Josephson array at offset charge 1/4 on the simple orthorhombic lattice: moment bootstrap

On the infinite simple orthorhombic lattice, each site has a phase θ and an integer charge n = −i∂/∂θ. A site has 2 a-axis bonds, 2 b-axis bonds and 2 c-axis bonds. With ν = n − 1/4 and θ_ij = θ_i − θ_j,
H = ½ Σ ν_i² − 0.05 Σ_a-axis cos θ_ij − 0.025 Σ_b-axis cos θ_ij − 0.1 Σ_c-axis cos θ_ij.
Bound the ground-state energy per site, e.

Bounds and proved ranges are rounded outwards (lower ends down, upper ends up). Gaps come from the rounded bounds.

A first lower bound is an uncertainty relation. Let C + iS = 0.05 Σ_a-axis exp i(θ − θ_j) + 0.025 Σ_b-axis exp i(θ − θ_j) + 0.1 Σ_c-axis exp i(θ − θ_j) around a site, so that C² + S² ≤ 0.1225. For A = ν − i(0.8)S, A†A ≥ 0 reads ν² ≥ 0.8C − 0.64S². A site's energy is at least ½ν² − ½C ≥ 0.32C² − 0.1C − 0.0392, so e ≥ −0.048. Using instead ν² ≥ 1/16 and C ≤ 0.35 gives −0.14375.

Trial states give the upper bounds 1/32 from mean-field theory, which has n = 0; 0.02751 from a product of clusters of 4 sites. A pair gas starts from n = 0 everywhere, with energy 0.03125. Exciting a bond to the normalized first-order correction to its two sites costs Δ = 1, with matrix element τ = 0.03536, 0.01768 and 0.05√2 on a-axis, b-axis and c-axis bonds. Let ψ be the square root of a distribution that excites disjoint bonds with weight y² each, y = 0.035, 0.017 and 0.069. As ψ ≥ 0 and no off-diagonal element of H is positive, other hops can be dropped, and a bond that is excited with probability w adds at most w(Δ − 2τ/y). The monomer–dimer recursion gives w ≥ 0.001196, 0.0002820 and 0.004666. With 1, 1 and 1 bonds per site that adds at most −0.00642, so e ≤ 0.02483.

The bootstrap works with the moments of a large periodic lattice's ground state, which stays a ground state when averaged over the space group, complex conjugation and the global phase. Let 1 be a neighbour of site 0 across an a-axis bond, 2 be a neighbour across a b-axis bond and 3 be a neighbour across a c-axis bond, with a prime for another such neighbour, and average over the choices. Products are Weyl-ordered. Then
e = ½⟨ν²⟩ − 0.05⟨cos(θ₀ − θ₁)⟩ − 0.025⟨cos(θ₀ − θ₂)⟩ − 0.1⟨cos(θ₀ − θ₃)⟩.
Minimizing this under constraints that the ground state obeys gives a lower bound. For any operators O, the matrix ⟨O†O′⟩ is positive (positivity), and ⟨[H, O]⟩ = 0 (stationarity). As no O can lower the energy, the matrix G(O, O′) = ½⟨O†[H, O′] + O′†[H, O]⟩ is positive too (stability). For example,
⟨[H, ν₀ exp i(θ₀ − θ₁)]⟩ = −0.025 − 0.025⟨cos(θ₁ − θ₁′)⟩ − 0.025⟨cos(θ₁ − θ₂)⟩ − 0.1⟨cos(θ₁ − θ₃)⟩ − ⟨ν₀ν₁ cos(θ₀ − θ₁)⟩ + ⟨ν₀² cos(θ₀ − θ₁)⟩ + 0.025⟨cos(2θ₀ − 2θ₁)⟩ + 0.025⟨cos(2θ₀ − θ₁ − θ₁′)⟩ + 0.025⟨cos(2θ₀ − θ₁ − θ₂)⟩ + 0.1⟨cos(2θ₀ − θ₁ − θ₃)⟩ = 0
⟨[H, ν₀ exp i(θ₀ − θ₂)]⟩ = −0.0125 − 0.05⟨cos(θ₁ − θ₂)⟩ − 0.0125⟨cos(θ₂ − θ₂′)⟩ − 0.1⟨cos(θ₂ − θ₃)⟩ − ⟨ν₀ν₂ cos(θ₀ − θ₂)⟩ + ⟨ν₀² cos(θ₀ − θ₂)⟩ + 0.0125⟨cos(2θ₀ − 2θ₂)⟩ + 0.05⟨cos(2θ₀ − θ₁ − θ₂)⟩ + 0.0125⟨cos(2θ₀ − θ₂ − θ₂′)⟩ + 0.1⟨cos(2θ₀ − θ₂ − θ₃)⟩ = 0
G(exp(iθ), exp(iθ)) = 1/2 + ⟨ν⟩
G(exp(−iθ), exp(−iθ)) = 1/2 − ⟨ν⟩
G(exp i(θ₀ − θ₁), exp i(θ₀ − θ₁)) = 1

The first rung is positivity for the operators 1, ν₀, and ν_j and exp ±iθ_0j for the 6 neighbours j of site 0. Later rungs add stationarity and stability, which grow with the moments in use, and these groups of operators (not counting any that the first rung has):
phases (25 operators): exp iθ within two steps
two-step (66 operators): exp iθ_ik for two-step paths ijk that contain site 0
doubles (12 operators): exp 2iθ_ij on bonds at site 0
kicks (76 operators): exp iθ_i times 1, ν_i, ν_j or exp iθ_ij, and adjoints, on the same bonds
currents (24 operators): ν_i exp ±iθ_ij there
integers: ⟨O†N(N − 1)O′⟩ is positive for phase factors O, as N = n₀ or n₀ + n_j is a whole number
Each dual certificate is checked in interval arithmetic. Its residual is controlled by a priori bounds from ⟨ν²⟩ ≤ 0.42, which holds because e is at most the energy of n = 0.

Each row keeps the earlier constraints. Where there was a choice, the first column shows the gap that each candidate would leave, and the best was taken. Gaps to 0.02483 are relative to the best trial state's gain over the state n = 0, which is 1/32 − 0.02483 = 0.00642.
gap if added | added | moments | largest matrix | e ≥ | gap | seconds (other candidates excluded)
– | first rung | 41 | 20 | −0.03207 | 886% | 0.02
phases 886%, two-step 688%, doubles 690%, kicks 556%, currents 559%, integers 508%, stationarity 886%, stability 886% | integers | 239 | 20 | −0.00777 | 508% | 0.09
phases 455%, two-step 261%, doubles 372%, kicks 109%, currents 102%, stationarity 436%, stability 508% | currents | 260 | 44 | 0.01828 | 102% | 0.1
phases 97%, two-step 58%, doubles 95%, kicks 95%, stationarity 97%, stability 102% | two-step | 1330 | 110 | 0.02108 | 58% | 3
phases 58%, doubles 56%, kicks 58%, stationarity 54%, stability 58% | stationarity | 1330 | 110 | 0.02136 | 54% | 3
phases 54%, doubles 47%, kicks 51%, stability 54% | doubles | 1459 | 122 | 0.02179 | 47% | 4
phases 47%, kicks 47%, stability 47% | phases | 1459 | 122 | 0.02179 | 47% | 4
kicks 47%, stability 47% | kicks | 1459 | 122 | 0.02179 | 47% | 5
– | stability | 1705 | 122 | 0.02179 | 47% | 7
The last rung has 93 stationarity equations. Its gap is 513% without integers, 86% without currents, 73% without two-step, 56% without stationarity, 51% without doubles and still 47% without any one of stability, phases or kicks.

Some optimal moments of the first and last rungs follow. They are uncertified, and quantities at an optimum use their unrounded values. Extremizing a moment on the last rung, with the energy held below the best trial state's, proves a range for it. A dash marks a first-rung moment that isn't in e, or a range that wasn't calculated.
moment | first rung | last rung | proved range
⟨ν⟩ | – | −0.23 | −0.26 to −0.15
⟨ν²⟩ | 0.051 | 0.101 | 0.072 to 0.145
⟨cos(θ₀ − θ₁)⟩ | 0.32 | 0.15 | 0.01 to 0.27
⟨cos(θ₀ − θ₂)⟩ | 0.311 | 0.118 | –
⟨cos(θ₀ − θ₃)⟩ | 0.340 | 0.184 | –
⟨ν₀ν₁⟩ | – | 0.045 | –
⟨cos(2θ₀ − 2θ₁)⟩ | – | 0.001 | –
The bounds leave open whether the mean charge ⟨n⟩ = ⟨ν⟩ + 1/4 is exactly 0. In all, 0.02179 ≤ e ≤ 0.02483. Fitted to the last rung's moments, the operator A ≈ ν₀ + 0.23 − 0.08i Σ_a-axis sin θ_0j − 0.053i Σ_b-axis sin θ_0j − 0.13i Σ_c-axis sin θ_0j + 0.0045i Σ_a-axis sin 2θ_0j + 0.0035i Σ_b-axis sin 2θ_0j + 0.0066i Σ_c-axis sin 2θ_0j has ⟨A†A⟩ = 0.0089 before rounding, against 0.10 for its first term alone, so its square is a nearly tight constraint.

With integers, currents, two-step, stationarity and doubles added, at other Josephson couplings:
factor | e ≥ | trial state's e | ⟨ν⟩
1/4 | 0.030827 | 0.030841 | −0.25006 to −0.24987
1/2 | 0.02946 | 0.02962 | −0.2506 to −0.2477
2 | −0.036 | −0.011 | −0.28 to 0.16
4 | −0.220 | −0.184 | −0.28 to 0.26